Sturmian bounds for He₂H₇¹⁰⁺ as a piece of the square lattice

Nuclei 1–9, of charges 1, 2, 1, 1, 1, 1, 2, 1, 1, are fixed in the xy plane at (0,0), (0,1), (0,2), (1,0), (1,2), (1,3), (2,3), (3,2) and (3,3), in units of 0.5. An electron in ℝ³, at distances r₁, …, r₉ from them, has H = −½Δ − 1/r₁ − 2/r₂ − 1/r₃ − 1/r₄ − 1/r₅ − 1/r₆ − 2/r₇ − 1/r₈ − 1/r₉ in atomic units. We enclose its ground energy E.

Bounds are rounded outwards (lower ones down, upper ones up), and the ratios Mv/v up for E's lower bound and down for its upper one. Gaps and percentages of −E come from the printed bounds.

The point group C₂v makes the sites within {1,9}, {2,7}, {3,6} and {4,8} equivalent. The table gives the distances Rᵢⱼ, the potential of the other charges Zⱼ, and ⟨H⟩ (rounded up) in each nucleus's own 1s orbital. Distances, overlaps and matrices are shown rounded, but used unrounded.
site | to 1,9 | to 2,7 | to 3,6 | to 4,8 | to 5 | Σ Zⱼ/Rᵢⱼ | 1s energy
1 | 2.12 | 0.5, 1.80 | 1, 1.58 | 0.5, 1.80 | 1.12 | 10.7 | −7.16
2 | 0.5, 1.80 | 1.41 | 0.5, 1.12 | 0.707, 1.58 | 0.707 | 10.3 | −10.7
3 | 1, 1.58 | 0.5, 1.12 | 0.707 | 1.12, 1.5 | 0.5 | 12.4 | −7.96
4 | 0.5, 1.80 | 0.707, 1.58 | 1.12, 1.5 | 1.41 | 1 | 9.92 | −7.30
5 | 1.12 (×2) | 0.707 (×2) | 0.5 (×2) | 1 (×2) | – | 13.4 | −8.44
Site 2 gives E ≤ −10.7, and merging all 11 units of charge gives E ≥ −60.5.

In the inner product of −½Δ + k²/2, k/rᵢ = Σₙ Pᵢₙ/n, where Pᵢₙ projects on the n² Sturmians of shell n about site i (hydrogen orbitals, all with exponent k). So H ≥ −k²/2 exactly when K = Σ ZᵢPᵢₙ/n is at most k (Birman–Schwinger). Past shell N, replacing 1/n by 1/(N+1) raises K and gives a lower bound on E, while replacing it by 0 gives an upper bound. As Σₙ Pᵢₙ = 1, either leaves a finite matrix.

For N = 1, K ≤ 5.5 + ½Σ ZᵢPᵢ₁, and that sum's nonzero eigenvalues are those of Mᵢⱼ = S(Rᵢⱼ)Zⱼ, with the overlap S(R) = (1+kR)e^(−kR). For a positive v, the top one lies between the least and greatest (Mv)ᵢ/vᵢ (Collatz–Wielandt). At k = 6.7, S(0.5) = 0.153, S(0.707) = 0.050, S(1) = 0.0095, S(1.12) = 0.0047, S(1.41) = 0.00080 and the rest are under 0.0005. Here are M, with its columns summed over equivalent sites, and a v:
M | 1,9 | 2,7 | 3,6 | 4,8 | 5 | v | Mv/v
1 | 1.000 | 0.305 | 0.010 | 0.153 | 0.005 | 1 | 1.778
2 | 0.153 | 2.002 | 0.157 | 0.051 | 0.050 | 2 | 2.208
3 | 0.010 | 0.315 | 1.050 | 0.005 | 0.153 | 1 | 1.848
4 | 0.153 | 0.101 | 0.005 | 1.001 | 0.009 | 1 | 1.371
5 | 0.009 | 0.201 | 0.305 | 0.019 | 1 | 1 | 1.736
So K ≤ 5.5 + 2.208/2 ≤ 6.7, and E ≥ −22.445.
For the upper bound, K ≥ Σ ZᵢPᵢ₁. At k = 3.4, S(0.5) = 0.493, S(0.707) = 0.308, S(1) = 0.147, S(1.12) = 0.107, S(1.41) = 0.047, S(1.5) = 0.037, S(1.58) = 0.030, S(1.80) = 0.016 and S(2.12) = 0.0061. Here are M, with its columns summed over equivalent sites, and a v:
M | 1,9 | 2,7 | 3,6 | 4,8 | 5 | v | Mv/v
1 | 1.006 | 1.018 | 0.176 | 0.509 | 0.107 | 12 | 3.460
2 | 0.509 | 2.095 | 0.601 | 0.337 | 0.308 | 19 | 3.438
3 | 0.176 | 1.201 | 1.308 | 0.144 | 0.493 | 17 | 3.410
4 | 0.509 | 0.674 | 0.144 | 1.047 | 0.147 | 10 | 3.463
5 | 0.215 | 1.230 | 0.986 | 0.294 | 1 | 19 | 3.402
So K reaches 3.402 ≥ 3.4, and E ≤ −5.78.

More shells, with k tuned, give these bounds in interval arithmetic. Only functions invariant under C₂v are needed, as the ground state is positive.
N | functions | tail 11/(N+1) | lower | upper | gap/(−E) | time
1 | 5 | 11/2 | −21.6 | −5.8 | 126% | 50 ms
2 | 19 | 11/3 | −14.8 | −8.7 | 48% | 30 ms
3 | 47 | 11/4 | −13.3 | −10.7 | 21% | 40 ms
4 | 93 | 11/5 | −12.81 | −11.84 | 7.7% | 50 ms
6 | 258 | 11/7 | −12.65 | −12.46 | 1.5% | 0.1 s
8 | 550 | 11/9 | −12.614 | −12.554 | 0.48% | 0.4 s
12 | 1659 | 11/13 | −12.602 | −12.585 | 0.14% | 4.6 s
From N = 8 to 12 the gap falls like N^−3.1. The upper bound passes site 2's −10.7 by N = 4. An uncertified Ritz calculation in 441 Gaussians gives −12.595.

A cut only misprices the weight beyond it. Here, uncertified, are the N = 12 trial state's weights ⟨Pᵢₙ⟩ in percent, the Gaussians' ⟨1/rᵢ⟩ = −∂E/∂Zᵢ, and the same derivative of the N = 2 lower bound.
site | n=1 | 2 | 3 | 4 | 5 | n>5 | ⟨1/rᵢ⟩ | at N=2
1 | 5.1 | 16.6 | 24.2 | 21.3 | 15.8 | 17.0 | 1.02 | 1.75
2 | 24.3 | 25.8 | 21.7 | 15.0 | 7.6 | 5.6 | 1.60 | 2.59
3 | 22.3 | 38.1 | 23.6 | 10.2 | 3.2 | 2.6 | 1.67 | 2.01
4 | 4.0 | 16.4 | 29.1 | 25.7 | 14.1 | 10.7 | 1.03 | 1.59
5 | 38.0 | 38.4 | 18.7 | 2.3 | 1.6 | 1.0 | 2.03 | 2.08
So ⟨−½Δ⟩ ≈ −12.60 + 2×1.02 + 4×1.60 + 2×1.67 + 2×1.03 + 2.03 ≈ 3.3. Cutting only some sites from 8 shells to 2 drops the lower bound from −12.62 to −13.13 for {2,7} (4.1% of −E), −13.10 for {1,9} (3.8%), −13.04 for {4,8} (3.3%), −12.76 for {3,6} (1.1%) and −12.64 for {5} (0.16%).

Taking one nucleus away, with the others fixed, releases its repulsion less the rise in E:
removed | N | new E | repulsion lost | net energy released
1 | 8 | [−11.716, −11.669] | [10.662, 10.663] | [9.729, 9.794]
2 | 8 | [−10.442, −10.383] | [20.648, 20.649] | [18.429, 18.506]
3 | 8 | [−11.174, −11.108] | [12.396, 12.397] | [10.902, 10.986]
4 | 8 | [−11.666, −11.612] | [9.916, 9.917] | [8.926, 8.998]
5 | 10 | [−10.756, −10.721] | [13.445, 13.446] | [11.564, 11.617]
Losing nucleus 2 provably releases most among these.